The Neumann gap of a polyomino of 25 squares

· · · A B · · · ·
· C · · D · E · ·
· F G H I J K · ·
· L M N O · P Q R
· S · T · · · · ·
U V · W · · · · ·
X Y · · · · · · ·

With ∂ψ/∂n = 0 on the boundary of these 25 unit squares, the continuum −∇² has λ₁ = 0. Bound λ₂. Does the Payne–Weinberger bound for convex regions survive?

Bounds are rounded outwards (lower ones down, upper ones up). Widths and ratios come from the printed bounds.

Let m be the mean of ψ on a square. Over adjacent pairs, Σ(m − m′)² ≤ ∫|∇ψ|², and the variance within the squares is at most ∫|∇ψ|²/π². Adding the variances between and within them gives 1/λ₂ ≤ 1/a + 1/π², where a is the gap of the squares' graph Laplacian.

Dropping LM, MN, NO and XY leaves a tree. Join every pair of squares by its path. By Cauchy–Schwarz, 25/a is at most the largest total length of the paths through one link.

link | smaller side | sizes | each side's summed distances to it | total length
GH | CFGLMSUVXY | 10, 15 | 29, 42 | 10×15 + 15×29 + 10×42 = 1005
HI | ABDEIJKOPQR | 11, 14 | 25, 45 | 11×14 + 14×25 + 11×45 = 999
FG | CFLSUVXY | 8, 17 | 20, 58 | 8×17 + 17×20 + 8×58 = 940
FL | LSUVXY | 6, 19 | 13, 76 | 6×19 + 19×13 + 6×76 = 817
IJ | EJKPQR | 6, 19 | 12, 66 | 6×19 + 19×12 + 6×66 = 738
LS | SUVXY | 5, 20 | 8, 95 | 5×20 + 20×8 + 5×95 = 735
JK | EKPQR | 5, 20 | 7, 85 | 5×20 + 20×7 + 5×85 = 665
SV | UVXY | 4, 21 | 4, 115 | 4×21 + 21×4 + 4×115 = 628
KP | PQR | 3, 22 | 3, 106 | 3×22 + 22×3 + 3×106 = 450
DI | ABD | 3, 22 | 3, 78 | 3×22 + 22×3 + 3×78 = 366
HN | NTW | 3, 22 | 3, 75 | 3×22 + 22×3 + 3×75 = 357
UV | UX | 2, 23 | 1, 137 | 2×23 + 23×1 + 2×137 = 343
PQ | QR | 2, 23 | 1, 128 | 2×23 + 23×1 + 2×128 = 325
BD | AB | 2, 23 | 1, 100 | 2×23 + 23×1 + 2×100 = 269
NT | TW | 2, 23 | 1, 97 | 2×23 + 23×1 + 2×97 = 263
UX | X | 1, 24 | 0, 160 | 24 + 160 = 184
QR | R | 1, 24 | 0, 151 | 24 + 151 = 175
VY | Y | 1, 24 | 0, 139 | 24 + 139 = 163
AB | A | 1, 24 | 0, 123 | 24 + 123 = 147
TW | W | 1, 24 | 0, 120 | 24 + 120 = 144
EK | E | 1, 24 | 0, 111 | 24 + 111 = 135
CF | C | 1, 24 | 0, 94 | 24 + 94 = 118
GM | M | 1, 24 | 0, 85 | 24 + 85 = 109
IO | O | 1, 24 | 0, 83 | 24 + 83 = 107

So a ≥ 5/201 and λ₂ ≥ 0.0248. The full Laplacian has the diagonal (1, 2, 1, 2, 1, 3, 3, 3, 4, 2, 3, 3, 3, 4, 2, 2, 2, 1, 2, 2, 2, 3, 1, 2, 2). With 0.0566 taken off it, the pivots are 0.943, 0.883, 0.943, 0.811, 0.943, 1.88, 2.41, 2.53, 2.32, 1.51, 1.22, 2.27, 1.74, 2.53, 0.594, 0.958, 0.900, −0.168, 1.33, 1.68, 1.94, 1.68, 0.348, 1.27, 0.00042. Only R's is negative, so a > 0.0566 and λ₂ ≥ 0.0562. From above, try a bilinear ψ with these corner values:

  ·   ·   ·  −9  −8  −8   ·   ·   ·   ·
  ·   7   7  −9  −8  −7 −16 −16   ·   ·
  ·   7   6   2  −4  −8 −15 −16   ·   ·
  ·   8   6   2  −2  −7 −15 −19 −21 −22
  ·  12  10   2  −1  −3 −18 −19 −21 −22
 22  19  18   1   1   ·   ·   ·   ·   ·
 22  22  22   1   1   ·   ·   ·   ·   ·
 23  23  23   ·   ·   ·   ·   ·   ·   ·

Summed from A to Y, ∫|∇ψ|² = (6 + 4 + 4 + 52 + 4 + 16 + 96 + 160 + 136 + 340 + 60 + 120 + 256 + 76 + 120 + 60 + 24 + 6 + 352 + 24 + 36 + 76 + 0 + 6 + 6)/6 = 340, ∫ψ² = (2604 + 2164 + 1642 + 1660 + 8932 + 1648 + 624 + 88 + 1060 + 4726 + 9534 + 2976 + 1024 + 40 + 438 + 11370 + 14412 + 16644 + 8008 + 30 + 16272 + 14800 + 36 + 18228 + 18228)/36 = 13099/3 and ∫ψ = 1/4. Without its mean, ψ gives λ₂ ≤ 0.0779. On triangles of diameter h, Crouzeix–Raviart elements with Liu's correction, and conforming linear ones, give these lower and upper bounds:

h | edges | lower | upper | width/upper | time
1 | 172 | 0.0616 | 0.0781 | 21% | 9 ms
1/2 | 644 | 0.0658 | 0.0725 | 9.2% | 20 ms
1/4 | 2488 | 0.0676 | 0.0703 | 3.8% | 30 ms
1/8 | 9776 | 0.0684 | 0.0695 | 1.6% | 0.3 s (also bounding λ₃ to λ₆)

The farthest corners are 9 apart across and 4 in height. For a convex region, Payne and Weinberger would give λ₂ ≥ π²/97 ≥ 0.1017. Here that is false: it is 1.46 times the upper bound 0.0695, and the bilinear trial state already refutes it.